Two electrons on a ring with two barriers

Two electrons (ħ = m = 1) move in the continuum on a ring of circumference 6, with −3 ≤ x ≤ 3, in the potential v(x) = 2χ[−2, −1] + 0.5χ[1.25, 1.75], where χ is 1 on its interval and 0 elsewhere. They have the softened Coulomb repulsion w(r) = 2/√(r² + 1) along the chord r = (6/π)|sin(πΔx/6)|. E is the lowest singlet without flux. What does a flux Φ of half a quantum do?

Bounds, including those on w and one-electron levels, are rounded outwards (lower ones down, upper ones up). Tabulated gaps come from the printed numbers.

The lowest one-electron levels are:
Φ | orbital | free wavenumber | energy to first order in v | certified at least
0 | 1 | 0 | 0 + 0.375 | 0.192
0 | 2, 3 | ±(1/3)π | 0.548 + 0.375 ± 0.315 | 0.595, 1.137
0 | 4, 5 | ±(2/3)π | 2.193 + 0.375 ± 0.172 | 2.363, 2.860
½ | 1, 2 | ±(1/6)π | 0.137 + 0.375 ± 0.277 | 0.225, 0.486
Dropping w gives E ≥ 2 × 0.192 = 0.384, and w ≥ w(6/π) ≥ 0.927 raises that to 1.311.

A preliminary trial state gives E ≤ 1.65. Bazley's inequality w ≥ P[P(w + c)⁻¹P]⁻¹P − c holds for any projection P and shift c > 0. If P keeps the orbital products with energy under the cutoff 1.65 + c, all others stay at or above 1.65, and a finite matrix gives the bound. For the orbitals (1,1) alone, ⟨w⟩ ≈ 1.381 would become 1/0.7461 − 0.05 ≈ 1.290 at c = 0.05. The cutoff 1.7 keeps (1,1), (1,2), (1,3) and (2,2), where 1/(w + 0.05) ≈ [[0.746, 0, −0.076, −0.141], [0, 0.635, 0, 0], [−0.076, 0, 0.704, 0.081], [−0.141, 0, 0.081, 0.774]]. From unrounded entries and orbital energies, H becomes [[1.7335, 0, 0.1220, 0.2427], [0, 2.3135, 0, 0], [0.1220, 0, 2.7274, −0.1297], [0.2427, 0, −0.1297, 2.4899]], which gives 1.640. The final trial state's main configurations in the first eight orbitals have these uncertified weights.
orbitals | energy | in that matrix's lowest state | in the final trial state
(1,1) | 2 × 0.192 = 0.384 | 0.8950 | 0.8854
(2,2) | 2 × 0.595 = 1.190 | 0.0851 | 0.0881
(1,3) | 0.192 + 1.137 = 1.329 | 0.0199 | 0.0211
(3,3) | 2 × 1.137 = 2.274 | left out | 0.0051
(2,4) | 0.595 + 2.363 = 2.958 | left out | 0.0003
all others | – | under 0.0005 | under 0.0005

Rayleigh–Ritz gives upper bounds, and gaps are relative to w's effect, 1.26.
c | cutoff | states | lower | upper | gap | time
0.05 | 1.7 | 4 | 1.640 | 1.657 | 1.3% | 20 ms
3 | 4.65 | 12 | 1.64587 | 1.64609 | 0.017% | 30 ms
10 | 11.65 | 36 | 1.645910 | 1.645941 | 0.0025% | 30 ms
30 | 31.65 | 94 | 1.645910 | 1.645939 | 0.0023% | 40 ms
At the fixed cutoff 11.65, c = 0.5 gives 1.645901, c = 5 gives 1.645908, c = 10 gives 1.645910 and c = 11 gives only the omitted states' 11.65 − 11 = 0.65. Altogether 1.645910 ≤ E ≤ 1.645939. Even without w, the enclosures of the orbital energies would leave a gap of 2.3×10⁻⁵.

The same method encloses the other states.
state | bound without w | main orbitals and weight | lower | upper | minus E
lowest triplet at Φ = 0 | 0.787 | (1,2), 99% | 1.835460 | 1.835485 | [0.189521, 0.189575]
lowest singlet at Φ = ½ | 0.450 | (1,1), 81% | 1.727802 | 1.727823 | [0.081863, 0.081913]
lowest triplet at Φ = ½ | 0.711 | (1,2), 99% | 1.765303 | 1.765336 | [0.119364, 0.119426]
The flux raises the ground state by between 0.081863 and 0.081913. The ground state is a singlet at both fluxes.

Other repulsions give:
w | ground state at Φ = 0 | at Φ = ½ | shift
0.2/√(r² + 1) | singlet [0.52159, 0.52163] | singlet [0.59247, 0.59250] | [0.07084, 0.07091]
0.5/√(r² + 1) | singlet [0.72201, 0.72205] | singlet [0.79756, 0.79759] | [0.07551, 0.07558]
1/√(r² + 1) | singlet [1.04354, 1.04357] | singlet [1.12419, 1.12422] | [0.08062, 0.08068]
3/√(r² + 1) | singlet [2.20920, 2.20924] | triplet [2.28268, 2.28272] | [0.07344, 0.07352]